The hyperfine ground state of an organic triplet with 16 nuclei

A spin 1, S₁, has H = Σ A S₁·I (model values, MHz) with 1 × ¹H (I = 1/2, A = 60), 4 × ¹³C (I = 1/2, A = 40), 1 × ¹³C (I = 1/2, A = 10), 2 × ¹⁴N (I = 1, A = 8), 2 × ¹H (I = 1/2, A = 3), 2 × ¹H (I = 1/2, A = 2) and 4 × ¹H (I = 1/2, A = −20). Bound the lowest energy E₀.

Bounds are rounded outwards (lower ones down, upper ones up), term by term in the sums for δ. Errors come from the printed bounds.

E₀ is at least the sum of the minima of H's parts, and for spins a ≤ b a dot product lies between −a(b+1) and ab. Nucleus by nucleus, E₀ ≥ −60×(1/2)×(1 + 1) − 4×40×(1/2)×(1 + 1) − 10×(1/2)×(1 + 1) − 2×8×1×(1 + 1) − 2×3×(1/2)×(1 + 1) − 2×2×(1/2)×(1 + 1) − 4×20×1×(1/2) = −312.

Call the groups' total spins S₂ to S₈. A star of bonds has no sign problem, so by Perron–Frobenius the ground state has each at its largest size, K = 1/2 for S₂, 4×1/2 = 2 for S₃, 1/2 for S₄, 2×1 = 2 for S₅, 2×1/2 = 1 for S₆, 2×1/2 = 1 for S₇ and 4×1/2 = 2 for S₈. Lieb–Mattis gives its total spin, S = |1/2 + 2 + 1/2 + 2 + 1 + 1 − 2 − 1| = 4. The collinear state gives E₀ ≤ −1×(60×1/2 + 40×2 + 10×1/2 + 8×2 + 3×1 + 2×1 + 20×2) = −176, and group by group E₀ ≥ −60×(1/2)×(1 + 1) − 40×1×(2 + 1) − 10×(1/2)×(1 + 1) − 8×1×(2 + 1) − 3×1×(1 + 1) − 2×1×(1 + 1) − 20×1×2 = −264.

Slice the couplings into nested layers, each with one coupling to a sum of spins S(…):
  20 S₁·S₂ ≥ −20×(1/2)×(1 + 1) = −20
  30 S₁·S(2,3) ≥ −30×1×(5/2 + 1) = −105
  2 S₁·S(2,3,4) ≥ −2×1×(3 + 1) = −8
  5 S₁·S(2,3,4,5) ≥ −5×1×(5 + 1) = −30
  S₁·S(2…6) ≥ −1×1×(6 + 1) = −7
  2 S₁·S(2…7) ≥ −2×1×(7 + 1) = −16
  −20 S₁·S₈ ≥ −20×1×2 = −40
So E₀ ≥ −226.

The negative couplings give at least −40, and the positive ones can be treated better. Split S₁ into 2 spins 1/2, and minimize each alone. For spin 1/2 and A > 0 the ground state has every group up and the central spin down, mixed with single flip-flops. Its energy is −ΣAK/2 − δ, where the secular equation reads δ = Σ A²K/(2ΣAK + 2δ − A). Here 2ΣAK = 272 and A²K = 60²×1/2 = 1800, 40²×2 = 3200, 10²×1/2 = 50, 8²×2 = 128, 3²×1 = 9, 2²×1 = 4. The right side falls with δ, so upper and lower bounds alternate, starting from half the largest A:
  δ ≤ 30 gives δ ≥ 1800/272 + 3200/292 + 50/322 + 128/324 + 9/329 + 4/330 ≥ 6.61 + 10.95 + 0.15 + 0.39 + 0.02 + 0.01 = 18.13
  δ ≥ 18.13 gives δ ≤ 1800/248.26 + 3200/268.26 + 50/298.26 + 128/300.26 + 9/305.26 + 4/306.26 ≤ 7.26 + 11.93 + 0.17 + 0.43 + 0.03 + 0.02 = 19.84
  δ ≤ 19.84 gives δ ≥ 1800/251.68 + 3200/271.68 + 50/301.68 + 128/303.68 + 9/308.68 + 4/309.68 ≥ 7.151 + 11.778 + 0.165 + 0.421 + 0.029 + 0.012 = 19.556
  δ ≥ 19.556 gives δ ≤ 1800/251.112 + 3200/271.112 + 50/301.112 + 128/303.112 + 9/308.112 + 4/309.112 ≤ 7.169 + 11.804 + 0.167 + 0.423 + 0.03 + 0.013 = 19.606
So E₀ ≥ −40 − 2×(272/4 + 19.606) = −215.212.

From above, couple spins of sizes a and b to c (a ⊗ b → c), step by step. In a coupled state Sᵢ acts as gᵢS(X) (projection theorem), with g = 1 at first. Joining X to Y adds the energy G times the product S(X)·S(Y), where G = Σ A gᵢgⱼ over the bonds between them:
  Align S(1,8) to 3: g = 1/3 for spin 1 and 2/3 for spin 2, inner bonds −20×2 = −40.
  Align S(2,3) to 5/2: g = 1/5 for spin 1/2 and 4/5 for spin 2.
  Align S(4,5) to 5/2: g = 1/5 for spin 1/2 and 4/5 for spin 2.
  Align S(6,7) to 2: g = 1/2.
  S(1,8) with S(2,3), 3 ⊗ 5/2 → 1/2: product (0.75 − 12 − 8.75)/2 = −10, G = 60×(1/5)×(1/3) + 40×(1/3)×(4/5) = 44/3, energy −440/3; g scales by (12 − 10)/0.75 = 8/3 and −5/3.
  S(1,2,3,8) with S(4,5), 1/2 ⊗ 5/2 → 2: product (6 − 0.75 − 8.75)/2 = −1.75, G = 10×(1/5)×(8/9) + 8×(4/5)×(8/9) = 112/15, energy −196/15; g scales by (0.75 − 1.75)/6 = −1/6 and 7/6.
  S(1…5,8) with S(6,7), 2 ⊗ 2 → 4: product (20 − 6 − 6)/2 = 4, G = 3×(−4/27)×(1/2) + 2×(−4/27)×(1/2) = −10/27, energy −40/27.
So E₀ ≤ −40 − 440/3 − 196/15 − 40/27 < −201.21, with S = 4.

Diagonalizing 759 states certifies −211.02 ≤ E₀ ≤ −211.01 MHz. Measured from the upper end, and relative to the 35.01 that it gains below the collinear state, the errors are 288% for nuclei, 151% for groups, 43% for layers, 12% for δ and 28% for the coupled state. At total Sᶻ = 4, ⟨Sᶻ⟩ ≈ −0.646 for S₁, 0.346 for S₂, 1.498 for S₃, 0.452 for S₄, 1.848 for S₅, 0.981 for S₆, 0.991 for S₇ and −1.469 for S₈, which add up to it apart from rounding.